Lowest level of a decomino with free, attractive and repulsive walls

· · A · · ·
B C D · · ·
E F G H I J

In the union of these 10 unit squares, a particle has the energy ∫|∇ψ|² + ∮αψ², so that ∂ψ/∂n + αψ = 0 on the boundary. Here α = 1 along the left of BE; α = −1 along the bottom of EFGHIJ and the top of BC; and α = 0 (free, or Neumann) on every other wall. Bound the lowest eigenvalue λ, in the continuum, and decide its sign. Where is the coarse lower bound's slack?

Bounds are rounded outwards (lower ones down, upper ones up). Gaps come from the printed numbers.

A constant ψ gives λ ≤ (1×2 − 1×8)/10 = −3/5. Along a straight run of squares, the energy per unit probability is at least the lowest level of an interval with the same length and end coefficients.

direction | runs | length | α at the ends | level ≥
along x | A | 1 | 0, 0 | 0
along x | BCD | 3 | 0, 1 | 0.1579
along x | EFGHIJ | 6 | 0, 1 | 0.0505
along y | ADG | 3 | −1, 0 | −1.0097
along y | BE, CF | 2 | −1, −1 | −1.4393
along y | H, I, J | 1 | −1, 0 | −1.4393

No square's two runs are cheaper than E's, so slicing gives λ ≥ −1.3888.

From above, try a piecewise bilinear ψ with these corner values:

 ·  ·  1  1  ·  ·  ·
 2  3  2  1  ·  ·  ·
 1  2  3  5  9 10 11
 2  4  7 11 16 19 20

Summed over A to J, ∫|∇ψ|² = (4 + 12 + 4 + 48 + 28 + 82 + 208 + 376 + 412 + 492)/6 = 833/3 and ∫ψ² = (58 + 150 + 226 + 294 + 196 + 616 + 1624 + 3970 + 6766 + 8346)/36 = 11123/18. The integral of ψ² is 1007 where α = −1 and 14/3 where α = 1. So λ ≤ −13044/11123 ≤ −1.172.

Hersch's method gives each shared edge its own number p, and adds p∫ψ² over that edge to the energy on one side and −p∫ψ² on the other, which changes nothing in total. Each square then separates into intervals with these Robin coefficients at their ends (α at walls), and λ is at least the lowest square's level. The table gives each interval's two coefficients and its ground state, with rounded constants and coordinates measured within the square, and adds up the exact levels, each rounded down.

square | x ends: ground state | y ends: ground state | level ≥
A | (0, 0): 1 | (−0.942, 0): cosh(1.15(1−y)) | −1.3256
B | (1, −0.334): sin(0.520x + 0.48) | (−0.235, −1): cosh(1.26y − 0.19) | 0.2707 − 1.5965 = −1.3258
C | (0.334, 0.239): cos(0.738x − 0.42) | (−0.562, −1): cosh(1.37y − 0.44) | 0.5447 − 1.8709 = −1.3262
D | (−0.239, 0): cosh(0.509(1−x)) | (−1.021, 0.942): cosh(1.03(1−y) + 1.5) | −0.2594 − 1.0671 = −1.3265
E | (1, −0.511): sinh(0.138x + 0.14) | (−1, 0.235): cosh(1.14(1−y) + 0.21) | −0.0190 − 1.3076 = −1.3266
F | (0.511, −0.452): sinh(0.411x + 1.1) | (−1, 0.562): cosh(1.08(1−y) + 0.58) | −0.1687 − 1.1573 = −1.3260
G | (0.452, −0.534): cosh(0.576x + 1.1) | (−1, 1.021): sinh(0.997(1−y) + 2.2) | −0.3323 − 0.9935 = −1.3258
H | (0.534, −0.268): sin(0.336x + 0.56) | (−1, 0): cosh(1.20(1−y)) | 0.1128 − 1.4393 = −1.3265
I | (0.268, −0.118): cos(0.336x − 0.67) | (−1, 0): cosh(1.20(1−y)) | 0.1126 − 1.4393 = −1.3267
J | (0.118, 0): cos(0.337(1−x)) | (−1, 0): cosh(1.20(1−y)) | 0.1135 − 1.4393 = −1.3258

Hence λ ≥ −1.3267, set by I. Subdividing tightens this. Each row below uses the optimal p on its grid for the lower bound, and Rayleigh–Ritz with piecewise biquadratic functions for the upper one. The best trial state's kinetic energy is 0.675. Graded parts grow as 1:3:5:… from both ends.

parts per side | numbers p | functions | lower | upper | gap/kinetic energy | time
1 | 11 | 59 | −1.3262 | −1.3175 | 1.3% | 10 ms
2 equal | 62 | 197 | −1.3224 | −1.3194 | 0.44% | 20 ms
4 graded | 284 | 713 | −1.32070 | −1.31986 | 0.12% | 50 ms
8 graded | 1208 | 2705 | −1.32018 | −1.31995 | 0.034% | 0.1 s
16 graded | 4976 | 10529 | −1.320023 | −1.319967 | 0.0083% | 0.6 s

The attraction pulls λ below zero, which the constant trial state is the first to prove.

With undivided squares, the best p makes all 10 levels equal, and their Lagrange multipliers act as probabilities. On the best trial state the 10 inequalities have a total slack of −1.319967 − (−1.3262) ≈ 0.0062. The shares, uncertified, are:

square | multiplier | trial probability | slack
J | 38.3% | 39.3% | 0.1%
I | 30.3% | 30.6% | 0.7%
H | 17.7% | 17.3% | 27.1%
G | 7.1% | 6.7% | 12.1%
F | 2.7% | 2.6% | 1.0%
D | 0.9% | 1.0% | 36.3%
C | 1.2% | 0.9% | 20.2%
E | 0.9% | 0.9% | 0.4%
B | 0.7% | 0.5% | 0.7%
A | 0.2% | 0.2% | 1.4%